Torsional levels of (E)-acetaldoxime

Let φ be the C–N–O–H dihedral angle of (E)-acetaldoxime (SMILES C/C=N/O). In cm⁻¹, on 2π-periodic functions,

H = −(d/dφ)F(d/dφ) + V, F = 21.5 + cos φ,
V = 1669 + 946 cos φ − 804 cos 2φ − 98 cos 3φ − 17 cos 4φ.

V was fitted to MP2/def2-TZVPP energies along a relaxed scan (rms error 2 cm⁻¹), and F to the inverse reduced moment of inertia; the rounded numbers define H. Let E₀ < E₁ < … be the levels whose states are even in φ. Bound the ground level E₀ and the spacings above it, and find what they prove about the shape of (E)-acetaldoxime. All claims are about this model, not about experiment.

Bounds, including derived ones, the tabulated min U and any figure marked "at least", are rounded outwards (lower ones down, upper ones up). Percentages come from the printed numbers.

Between 0° and 180°, V peaks at 69° (2691.1). The well at 0° has V = 1696.00 and V″ = 3424.0, so its harmonic quantum is √(2·22.500·3424.0) = 392.53 and its harmonic ground level 1892.27. The well at 180° has V = 0.00 and V″ = 3552.0, so its harmonic quantum is √(2·20.500·3552.0) = 381.62 and its harmonic ground level 190.81.

For any S(φ), Barta's inequality with exp S gives E₀ ≥ min U, where U = V − (FS′)′ − FS′². A cosine series S makes U a polynomial in cos φ, whose minimum is checked by Sturm's theorem.

S = −9.13 cos φ gives U ≈ 772.913 + 728.866 cos φ + 82.957 cos 2φ − 77.161 cos 3φ − 17.000 cos 4φ, with the minimum 186.780 at 166°.

S = −9.75693 cos φ − 0.15357 cos 2φ gives a U with the minima 187.4255 at 157° and 187.4243 at 180°.

S = −10.419057 cos φ − 0.419732 cos 2φ − 0.0449824 cos 3φ gives a U with the minima 187.471759 at 149° and 187.471719 at 170°.

cosines in S | best min U found | distance to the upper bound 187.472296, relative to the zero-point energy 187 | time
1 | 186.77 | 0.38% | 90 ms
2 | 187.424 | 0.026% | 100 ms
3 | 187.47171 | 0.00031% | 200 ms

Excited levels need another argument. Keep cos mφ for m ≤ M. Within the omitted waves H ≥ 20.5m², and only the first 4 of them couple back, so a finite matrix bounds every level from below. That floor passes E₃ only from m ≈ √(1881/20.5) = 9.6. The upper ends are Ritz values, and the results after this table use M = 20. Rows that would repeat the one above are left out.

M | E₀ | E₃ | time
8 | [187.26, 187.67] | [1815, 1882] | 7 ms
12 | [187.472263, 187.472362] | [1881.46269, 1881.46280] | 10 ms
16 | [187.472295, 187.472296] | [1881.462755, 1881.462756] | 10 ms

In this table Barta's bound with 3 cosines is passed at M = 12. The lowest harmonic level, 190.81, is too high by at least 3.3.

With E₁ in [906.6247, 906.6248], the spacing E₁ − E₀ is 719.15 to 719.16. The same truncation works in the other sector, where the bounds are subtracted before rounding. Among sin mφ, the lowest level is 367.08 to 367.09 above E₀. E₀ is about 2503.6 below the lowest peak, at 69°.

Which levels belong to the well at 0°? A Ritz vector's residual, over the certified distance to the neighbouring levels, bounds the error in any probability (Davis–Kahan), here by 1×10⁻⁵. The weights from 0° to 69°, with its symmetric images, are:

level | energy | weight
E₀ | [187.472295, 187.472296] | ≤ 0.001
E₁ | [906.6247, 906.6248] | ≤ 0.001
E₂ | [1562.1555, 1562.1556] | ≤ 0.001
E₃ | [1881.462755, 1881.462756] | ≥ 0.999

So E₃ is the first of these levels to lie mostly in that range, and it is below the well's rim, 2691.1. That conformer of (E)-acetaldoxime is 1693.9 to 1694.0 cm⁻¹ above the ground level. Against the well at 180°, the minima alone would say 1696.00, and the harmonic levels 1701.46.

Gaps and ratios use the printed bounds unless stated. Intermediate decimals and uncertified values are each rounded from full precision.